45 spin-polarized electrons in a three-dimensional parabolic dot

N = 45 spin-polarized electrons have H = Σ½(pᵢ² + rᵢ²) + ΣV(rᵢⱼ) on ℝ³, in oscillator units, with V = 2/r for each of 990 pair distances r. This is Hooke's atom with ω = 1/4 in atomic units. E is the ground-state energy.

Bounds are rounded outwards (lower ones down, upper ones up), and the constants in the tangent and Onsager bounds in the safe direction. Gaps come from the printed numbers.

Filling shells gives 1 × 1.5 + 3 × 2.5 + 6 × 3.5 + 10 × 4.5 + 15 × 5.5 + 10 × 6.5 = 222.5 for V = 0, of which 221 is internal. Keeping fractions x of the internal kinetic energy and y of the trap leaves 221√(xy).

Tangent: convexity in r² gives 1/r ≥ 3/(2 × 4.8) − r²/(2 × 4.8³). Over 990 pairs that uses 45 × 2/4.8³ ≤ 0.81381 of the trap, so E ≥ 1.5 + 221√0.18619 + 2970/4.8, at least 715.61.

Pairs: give them 0.15 of the kinetic energy and 0.84 of the trap, as 0.3p²/45 + 0.84r²/90 + 2/r each. Its levels are certified to be at least 0.6459 in odd states. So E ≥ 1.5 + 221√(0.85 × 0.16) + 990 × 0.6459 ≥ 722.44. Giving them everything, as Hall and Post do, yields 707.17.

Onsager: centre a countercharge 45 on the centre of mass, ρ = 0, filling a ball of radius 4.75. Its potential is at least 67.5(1 − ρ²/67.6875)/4.75, and its self-energy is 1215/4.75. Spreading each electron in a ball of radius 4.75/∛45 costs at most 0.9∛45/4.75. As field energy is positive, ΣV + 0.83978 × ½Σρᵢ² ≥ 2 × (383.684 − 30.328) up to rounding, so E ≥ 1.5 + 221√0.16022 + 706.712, at least 796.67.

From above, average the C(21, 10) determinants of least quanta at internal frequency Ω. By relative quanta q, with 1/r in units of √(Ω/2π):
q | pairs | ⟨1/r⟩ | product
1 | 67425/256 | 4/3 | 351.172
3 | 22335/64 | 1 | 348.984
5 | 32235/128 | 5/6 | 209.863
7 | 6855/64 | 35/48 | 78.101
9 | 4785/256 | 21/32 | 12.266
The sum is 1000.386, so the energy is 1.5 + 110.5(Ω + 1/Ω) + 798.193√Ω, and Ω = 0.38 gives E ≤ 826.32.

Relative to the shift 826.32 − 222.5, the gaps are 18% for the tangent, 17% for pairs and 4.9% for Onsager, so 796.67 ≤ E ≤ 826.32.

For other N:
N | free | tangent point | tangent bound | radius | Onsager | Ω | upper
22 | 86 | 3.95 | 222.13 | 3.85 | 239.39 | 0.47 | 251.63
44 | 216 | 4.8 | 689.69 | 4.7 | 767.19 | 0.38 | 796.09
46 | 229 | 4.85 | 741.80 | 4.75 | 826.49 | 0.38 | 856.99
90 | 555 | 5.9 | 2232.51 | 5.85 | 2545.53 | 0.31 | 2613.66